Density-matrix conditions for a 12-site piece of the triangular lattice in the Hubbard model

The sites, with one orbital each, lie on a triangular grid:

   1   2       3   4
 5       6   7       8
   9  10      11  12

The 13 nearest-neighbour bonds are 1–2, 3–4, 6–7, 9–10, 11–12, 1–5, 2–6, 3–7, 4–8, 5–9, 6–10, 7–11 and 8–12. The Hamiltonian is H = −t Σ hᵢⱼ + U Σ nᵢ↑nᵢ↓, where hᵢⱼ = Σσ (c†ᵢσ cⱼσ + h.c.) hops along a bond. Here t = 1 and U = 4, so energies are in units of t.

We bound E₀, the lowest energy of this finite lattice model with 11 electrons and any spin, by minimizing ⟨H⟩ under conditions that every two-electron density matrix obeys. The dual solutions are verified in interval arithmetic.

Bounds are rounded outwards (lower ones down, upper ones up). Gaps, gains and their percentages come from the printed numbers.

The one-electron levels are ±2.278, ±1.891, ±1.317, ±1 (twice) and ±0.705, so 11 free electrons leave an open shell, with one in the orbital at −0.705. The best determinant found gives E₀ ≤ −6.920 and a Lanczos vector of spin 1/2 over 731,808 determinants gives E₀ ≤ −8.631, a correlation energy of 1.711.

Averaged over spin rotations and the eight permutations of the sites that preserve H, the one- and two-electron density matrices have 1019 distinct entries, which fix ⟨H⟩ and are tied by ⟨Σnᵢ⟩ = 11 and ⟨c†c(Σnᵢ − 11)⟩ = 0. Condition D asks for ⟨A†A⟩ ≥ 0 for every combination A of products cc, which gives blocks of 78 singlet and 66 triplet pairs. Alone, it lets all 55 electron pairs take the ground state of two electrons with the one-body terms divided by 10. That energy is at least −0.4231 for a singlet and −0.4170 for a triplet, so E₀ ≥ 55×(−0.4231) = −23.2705. This puts 9.22 electrons in one orbital.

Q does the same for c†c†, and G for c†c less a constant, with 144 charge and 144 spin operators. T1 and T2 ask for ⟨A†A + AA†⟩ ≥ 0 with A made of ccc or of c†cc, in which three-electron terms cancel. Here their terms lie on at most two sites or on one of the 16 connected triples. Symmetry splits the blocks further.

conditions | largest block | seconds | E₀ ≥ | gap/correlation energy
DQ | 26 | 1.2 | −12.362 | 218%
DG | 40 | 2.1 | −9.590 | 56%
DQG | 40 | 2.2 | −9.422 | 46%
DQG + T1 | 44 | 2.6 | −9.246 | 36%
DQG + T2 terms within a bond | 40 | 2.0 | −9.417 | 46%
DQG + T2 terms on any two sites | 112 | 3.8 | −9.198 | 33%
DQG + T1 + T2 | 136 | 5.1 | −9.011 | 22%
DQG at Sᶻ = ½, without the spin average | 80 | 30 | −9.325 | 41%

The optima found violate the missing conditions by these lowest eigenvalues, for A with a unit vector of coefficients over distinct products of spin orbitals.

optimum | Q (singlet, triplet) | G (charge, spin) | T1 (spin ½, 3/2) | T2 (spin ½, 3/2)
D | −4.2, −4.2 | −14, −41 | −3.1, −2.0 | −16, −15
DQ | imposed | −0.60, −0.61 | −0.098, −0.042 | −0.63, −0.58
DG | −0.19, −0.012 | imposed | −0.049, ≥ 0 | −0.059, −0.025
DQG | imposed | imposed | −0.020, ≥ 0 | −0.032, −0.025
DQG + T1 | imposed | imposed | imposed | −0.024, −0.023

A most violated T2 operator at the DQG optimum has 26%, 61% and 13% of its weight on one, two and three sites. Of the 0.411 that T1 and T2 gain together, T1 alone brings 43% and T2 within bonds 1%. Taking one block out of DQG lowers its unrounded bound by 0.453 for G's spin block, 0.339 for D's singlets, 0.166 for Q's singlets, 0.164 for G's charge block and 0.048 for D's triplets, and by under 0.001 for Q's triplets. Some of the uncertified optimal moments compare with the symmetry-averaged trial state's as follows.

moment | DQ | DQG | all five | trial state
⟨n₁⟩ | 0.925 | 0.926 | 0.930 | 0.945
⟨n₂⟩ | 0.918 | 0.917 | 0.918 | 0.919
⟨n₅⟩ | 0.912 | 0.913 | 0.917 | 0.912
⟨n₆⟩ | 0.902 | 0.899 | 0.888 | 0.861
⟨n₁↑n₁↓⟩ | 0.032 | 0.071 | 0.085 | 0.097
⟨n₂↑n₂↓⟩ | 0.027 | 0.063 | 0.076 | 0.086
⟨n₅↑n₅↓⟩ | 0.024 | 0.062 | 0.077 | 0.080
⟨n₆↑n₆↓⟩ | 0.026 | 0.073 | 0.090 | 0.095
⟨h₁₂⟩ | 1.216 | 1.066 | 1.088 | 1.164
⟨h₁₅⟩ | 1.072 | 0.991 | 1.004 | 0.982
⟨h₂₆⟩ | 0.919 | 0.892 | 0.916 | 0.860
⟨h₆₇⟩ | 0.876 | 0.845 | 0.889 | 0.945
⟨S₁·S₂⟩ | −0.814 | −0.337 | −0.324 | −0.354
⟨S₁·S₅⟩ | −0.654 | −0.297 | −0.278 | −0.256
⟨S₂·S₆⟩ | −0.471 | −0.222 | −0.207 | −0.155
⟨S₆·S₇⟩ | −0.398 | −0.171 | −0.175 | −0.164
natural occupation 5 | 1.787 | 1.618 | 1.620 | 1.752
natural occupation 6 | 1.082 | 1.151 | 1.143 | 0.986
natural occupation 7 | 0.119 | 0.226 | 0.208 | 0.222

As U varies, the first three rungs give these lower bounds.

U | best determinant | trial spin | E₀ ≤ | DQ | DG | DQG | last gap/correlation energy
−4 | −26.920 | 1/2 | −28.631 | −220.985 | −29.916 | −29.867 | 72%
1 | −13.183 | 1/2 | −13.368 | −14.124 | −13.459 | −13.433 | 35%
2 | −10.708 | 1/2 | −11.434 | −13.296 | −11.760 | −11.679 | 34%
4 | −6.920 | 1/2 | −8.631 | −12.362 | −9.590 | −9.422 | 46%
8 | −4.229 | 1/2 | −5.907 | −11.496 | −7.854 | −7.534 | 97%
16 | −2.923 | 1/2 | −4.154 | −10.849 | −6.979 | −6.446 | 186%